Lehmann's bounds on two ¹A′ levels of LiHeH⁴⁺ (triangle with sides R and 3R/2 at 60°, R = 1.25 bohr)

Two electrons move in the continuum around fixed nuclei: He is a distance R from H and Li is 3R/2 from it, at an angle of 60°, where R = 1.25. In atomic units Ĥ = h₁ + h₂ + 1/r₁₂, with h = −∇²/2 − 2/r_He − 1/r_H − 3/r_Li. Energies omit the nuclear repulsion, 2/1.25 + 6/1.654 + 3/1.875 ≈ 6.828. The point group is Cs, with He at (0.89, 0, 0), H at (0.38, −1.14, 0) and Li at (−0.72, 0.38, 0). In the sector ¹A′ (totally symmetric), the levels are E₀ ≤ E₁ ≤ …, with each multiplet counted once. Enclose the lowest few together.

Energy bounds are rounded outwards (lower ones and ρ down, upper ones up), and certified gaps are rounded up. The height above E₀ and its percentage come from the printed bounds.

The states of h below −0.85 are counted by the eigenvalues above 1 of its Birman–Schwinger kernel. Expanding that in 1950 Sturmians, with a bound on the rest, shows that eigenvalue number 30 is at most 0.981, so there are only 29: 19×a′ + 10×a″. Gaussian orbitals |i⟩ approximate those, and 4×a′ + 2×a″ more allow for correlation. Bounds on their residuals prove h ≥ Σ eᵢ|i⟩⟨i| − 0.85(1 − P), where P projects on all 35. These are the main ones used below, with their radius about the centre of charge, their mean inverse distance from each kind of centre (which shows where they sit) and their e:

orbital | √⟨r²⟩ | ⟨1/r_He⟩ | ⟨1/r_H⟩ | ⟨1/r_Li⟩ | e
1a′ | 0.952 | 0.65 | 0.56 | 2.92 | −6.292
2a′ | 1.10 | 1.98 | 0.90 | 0.78 | −4.600
3a′ | 1.43 | 0.85 | 1.12 | 0.69 | −3.075
4a′ | 1.6 | 0.90 | 0.62 | 0.87 | −2.393
5a′ | 2.1 | 0.53 | 0.48 | 0.77 | −2.326
6a′ | 1.9 | 0.58 | 0.76 | 0.76 | −2.195

Without repulsion a configuration has its bare energy, the sum of its e. A state with an electron outside P is only known to lie above −6.292 − 0.85 = −7.142, a ceiling on every bound from these orbitals. Bazley's projection restores part of the repulsion: by Cauchy–Schwarz, 1/r₁₂ is at least the operator that is (Q r₁₂ Q)⁻¹ on a set Q of configurations and 0 elsewhere, so that replacement lowers every level.

Alone in Q, a configuration is lifted by 1/⟨r₁₂⟩, which is less than its true ⟨1/r₁₂⟩, while the others stay at their bare energies. The lowest few are:

sector | configuration | bare | ⟨r₁₂⟩ | bare + 1/⟨r₁₂⟩ | ⟨1/r₁₂⟩
¹A′ | (1a′)² | −6.292 − 6.292 = −12.584 | 0.7642 | −11.28 | 1.81
¹A′ | 1a′ 2a′ | −6.292 − 4.600 = −10.892 | 1.583 | −10.26 | 0.820
¹A′ | 1a′ 3a′ | −6.292 − 3.075 = −9.367 | 1.697 | −8.78 | 0.729
¹A′ | (2a′)² | −4.600 − 4.600 = −9.200 | 1.100 | −8.29 | 1.26
¹A′ | 1a′ 4a′ | −6.292 − 2.393 = −8.685 | 1.668 | −8.09 | 0.879
¹A′ | 1a′ 5a′ | −6.292 − 2.326 = −8.618 | 1.821 | −8.07 | 0.761
¹A′ | 1a′ 6a′ | −6.292 − 2.195 = −8.487 | 1.831 | −7.94 | 0.754

That projection supplies a ρ ≤ Eₙ. Take the lowest n Ritz functions ψ of K correlated Gaussians, with upper bounds λ and residuals r = (Ĥ − λ)ψ. If their matrix of (Ĥ − x)(Ĥ − ρ) has k negative eigenvalues, then at least k levels lie between x and ρ, so Eₙ₋ₖ > x. That is Lehmann's bound. Even with half its kinetic energy, h is certified to stay above −11.9. So with T the electrons' kinetic energy and any s > 0, Ĥ + c ≥ (T + s)/2 for c = 23.8 + s/2. Dividing the product by Ĥ + c gives a weighted bound, in which (ρ + c)μ takes the place of ‖r‖² when x is near λ, for a certified μ ≥ 2⟨r|(T + s)⁻¹|r⟩. For comparison, "one by one" estimates the gap from applying that to single functions from the top down, each taking as its ρ the better of the result for the level above and Bazley's bound on it.

¹A′ has 23·24/2 (a′⊗a′) + 12·13/2 (a″⊗a″) = 354 configurations. With Q made from the lowest orbitals:

orbitals | size of Q | E₀ ≥ | E₁ ≥ | E₂ ≥
1 | 1 | −11.276 | −10.892 | −9.367
2 | 3 | −11.255 | −10.199 | −9.367
3 | 6 | −11.253 | −10.198 | −8.775
4 | 7 | −11.251 | −10.198 | −8.775
6 | 16 | −11.224 | −10.168 | −8.771
9 | 31 | −11.212 | −10.159 | −8.763
13 | 55 | −11.210 | −10.158 | −8.749
29 | 245 | −11.196 | −10.148 | −8.743
32 | 308 | −11.125 | −10.117 | −8.740
35 | 354 | −11.103 | −10.111 | −8.729

Take n = 2, ρ = −8.729, s = 5 and c = 26.3. In brackets is each Ritz value's gap to its weighted lower bound, with both rounded outwards:

K | λ₀ | λ₁ | seconds
8 | −10.902 (1.206) | −9.933 (2.034) | 0.4
16 | −10.956 (0.295) | −10.001 (0.696) | 0.8
32 | −10.971 (0.065) | −10.025 (0.154) | 1.9
64 | −10.974 (0.011) | −10.030 (0.025) | 4.3
128 | −10.9749 (0.0012) | −10.0311 (0.0033) | 13
256 | −10.97502 (0.00017) | −10.03122 (0.00044) | 43

At K = 256, the certified gaps compare with the estimates from the matrix's diagonal alone:

level | ‖r‖²/(ρ − λ) | unweighted gap | μ(ρ + c)/(ρ − λ) | weighted gap | one by one
E₀ | 0.481/2.24602 ≈ 0.21 | 0.22 | 1.99×10⁻⁵·17.571/2.24602 ≈ 0.00016 | 0.00017 | 0.00034
E₁ | 0.537/1.30222 ≈ 0.41 | 0.42 | 3.14×10⁻⁵·17.571/1.30222 ≈ 0.00042 | 0.00044 | 0.00042

level | leading configurations (uncertified) | best enclosure | height above E₀
E₀ | (1a′)² 88%, 1a′ 2a′ 10% | [−10.97519, −10.97502] | —
E₁ | 1a′ 2a′ 87%, (1a′)² 9% | [−10.03166, −10.03122] | [0.94336, 0.94397] (±0.032%)